An electron in a layer with a magnetic field: Temple and Lehmann bounds

In effective atomic units, H = −½ d²/dz² + 18(z − 0.25)² acts in the 1D continuum region 0 < z < 1, with ψ = 0 on both walls. A magnetic field B = 6 lies in the plane of the walls, and the momentum along them centres its parabola at z = 0.25. Enclose E, the lowest level.

Bounds, including intermediate ones, are rounded outwards (lower ones down, upper ones up). Gaps and percentages come from the printed numbers.

If E < ρ ≤ E₂, the second level, then (H − E)(H − ρ) ≥ 0. That gives Temple's E ≥ ⟨H⟩ − variance/(ρ − ⟨H⟩) whenever ⟨H⟩ < ρ. Since 1.125 − 9z + 18z² ≥ 0, and the second level without it is at least 19.73, E₂ ≥ 19.73. Rounding down, take ρ = 19.

Put z = x and write ψ = f(x). On 0 < x < 1,
  Hf = [−4f″ + (9 − 72x + 144x²)f]/8.
The measure is dx, and f needs f(0) = 0 and f(1) = 0. The first three basis functions are
  f₁ = x − x²,  Hf₁ = 1 + (9/8)x − (81/8)x² + 27x³ − 18x⁴
  f₂ = x² − x³,  Hf₂ = −1 + 3x + (9/8)x² − (81/8)x³ + 27x⁴ − 18x⁵
  f₃ = x³ − x⁴,  Hf₃ = −3x + 6x² + (9/8)x³ − (81/8)x⁴ + 27x⁵ − 18x⁶
i, j | ⟨fᵢ, fⱼ⟩ | ⟨fᵢ, Hfⱼ⟩ | ⟨Hfᵢ, Hfⱼ⟩
1, 1 | 1/30 | 379/1680 | 1697/896
1, 2 | 1/60 | 83/672 | 11677/8960
2, 2 | 1/105 | 2/21 | 43111/24640
1, 3 | 1/105 | 11/140 | 29339/24640
2, 3 | 1/168 | 159/2240 | 327917/197120
3, 3 | 1/252 | 723/12320 | 462783/256256

Alone, f₁ has ⟨H⟩ = 379/56 ≈ 6.768 and variance 11.02. Subtracting 11.02/12.23 ≈ 0.901 gives E ≥ 5.867.
The 2×2 secular equation 448ε² − 13616ε + 70335 = 0 has roots 6.5980 and 23.795 (rounded up), so E ≤ 6.5980. Lehmann's vector, which maximizes the Temple bound, is near
  f = 3f₁ − f₂ = 3x − 4x² + x³,
  Hf = 4 + (3/8)x − (63/2)x² + (729/8)x³ − 81x⁴ + 18x⁵,
with ⟨H⟩ = 1163/176 ≈ 6.608 and variance 8.720. Subtracting 8.720/12.39 ≈ 0.704 gives E ≥ 5.904.
The 3×3 secular equation ε³ − 84.32955ε² + 1786.308ε − 8313.723 ≈ 0 has roots 6.4891, 23.637 and 54.204 (rounded up), so E ≤ 6.4891. Lehmann's vector is near
  f = 4f₁ + 4f₂ − 5f₃ = 4x − 9x³ + 5x⁴,
  Hf = (63/2)x − 66x² + (495/8)x³ + (693/8)x⁴ − 207x⁵ + 90x⁶,
with ⟨H⟩ = 506799/77528 ≈ 6.5370 and variance 1.575. Subtracting 1.575/12.46 ≈ 0.1264 gives E ≥ 6.410.

More polynomials close the gap, which is given relative to Δ = E₂ − E ≈ 15.7:
functions | Ritz upper | Temple with Ritz's vector | Lehmann lower | gap/Δ | seconds
1 | 6.77 | 5.86 | 5.86 | 0.058 | 0.002
2 | 6.60 | 5.85 | 5.92 | 0.043 | 0.002
3 | 6.490 | 6.296 | 6.418 | 0.0046 | 0.003
4 | 6.476 | 6.440 | 6.459 | 0.0011 | 0.004
6 | 6.473746 | 6.473586 | 6.473680 | 4.2e-6 | 0.008
8 | 6.47374359 | 6.47374297 | 6.47374337 | 1.4e-8 | 0.01

The lower bound that each floor gives, with three functions (the last is min Hψ/ψ for a polynomial with one node):
floor | ρ | Lehmann
potential's minimum | 19.73 | 6.4269
local energy | 22.1 | 6.4520
At ρ = 19, raising the lower bound from 6.418 to 6.47374337 closes 77% of the 3-function gap.

The lowest level of H + gz is concave in g, with slope ⟨z⟩. Local-energy bounds put it above 6.520133 at g = 0.1, above 6.427314 at g = −0.1 and below 6.473744 at g = 0. The two chords give 0.46389 ≤ ⟨z⟩ ≤ 0.46430.